A Landau-level droplet of six bosons at L = 32 with V₀ and V₂ repulsion: bounds from smaller clusters

Six bosons in the plane are restricted to one Landau level, with orbitals of angular momentum 0, 1, 2, … and total angular momentum L = 32, which leaves 1,540 states. A pair of relative angular momentum m (even) has the energy V_m = 1 at m = 0, 0.25 at m = 2 and 0 beyond. Bound the least interaction energy E.

Bounds are rounded outwards (lower ones down, upper ones up), the certificate's constant down, and the first term of each S(x) up. Gaps come from the printed numbers.

The energy is Σ V_m n_m, where n_m ≥ 0 is the mean number of pairs with that m, so conditions on the n_m bound it from below. The m of the 15 pairs sum to 6/2 times the part of L that isn't in the centre of mass, so Σ m n_m ≤ 6·32/2 = 96, a mean m ≤ 32/5. That allows n₄ = 15, so it gives only E ≥ 0.

The guiding-centre structure factor at wave number √x is a mean square. Averaged over directions, that says S(x) = 3 exp(x/2) + Σ n_m L_m(x) ≥ 0, with Laguerre's L_m. With the first term rounded up, that optimum has S(0.8) ≈ 4.48 + 15·(−0.604) ≈ −4.6. Imposing it at 19 points up to x = 5 gives 0.32, at n₂ ≈ 1.32, n₄ ≈ 9.36, n₁₂ ≈ 2.29 and n₁₄ ≈ 2.03 (rounded afterwards). The rounded certificate is V_m ≥ 0.3783 − 0.0364 m + 0.0926 L_m(0.6) + 0.347 L_m(0.7) for m = 0, 2, …, 32, so E ≥ 15·0.3783 − 0.0364·96 − 0.0926·4.05 − 0.347·4.26 ≥ 0.32.

Clusters give another bound. Let e_k(M) be the least energy of k particles with angular momentum M. Any k of the six have the same energy per pair as the whole, and a mean internal M ≤ 32(k − 1)/5, so the lower convex hull of e_k over all M ≤ 32 bounds that energy. Only M near the mean are listed, but the hull also takes in the others, bounded by diagonalization or by the hull for k − 1.
k = 3, mean M ≤ 64/5: the bound on e₃(12) is already 0, so there is no gain.
k = 4, mean M ≤ 96/5: for M = 15 to 24, e₄ ≥ 0.5644, 0.2847, 0.2847, 0.2756, 0.2756, 0.0798, 0.0798, 0.0798, 0.0798, 0. The hull rests on M = 16 and 20, so E ≥ (15/6)·[(1/5)·0.2847 + (4/5)·0.0798] ≥ 0.30.
k = 5, mean M ≤ 128/5: for M = 21 to 30, e₅ ≥ 0.9309, 0.883, 0.8146, 0.6704, 0.5354, 0.5354, 0.4684, 0.4028, 0.4028, 0.2467. The hull rests on M = 25 and 30, so E ≥ (15/10)·[(22/25)·0.5354 + (3/25)·0.2467] ≥ 0.75.

From above, the best single configuration, in the orbitals 0² 8⁴ (exponents are occupations), has n₀, n₂, …, n₁₄ ≈ 2.24, 2.38, 4.88, 2.21, 0.51, 0.46, 0.51, 0.63 and, from all its unrounded n_m, E ≤ 2.84. Diagonalization gives 0.07, 4.32, 3.36, 1.91, 1.65, 1.21, 0.77, 0.58 and E ≤ 1.16.
bound | largest matrix | E ≥ | gap/1.16 | time
pairs | 1 | 0.00 | 100% | –
pairs and S(x) | 1 | 0.32 | 72% | 20 ms
k = 3 | 33 | 0.00 | 100% | 10 ms
k = 4 | 169 | 0.30 | 74% | 40 ms
k = 5 | 831 | 0.75 | 35% | 0.7 s

For L = 29 to 34, the best of these methods, rerun at each L, put E in [1.01, 1.67], [0.92, 1.17], [0.82, 1.17], [0.75, 1.16], [0.68, 1.09], [0.61, 1.00].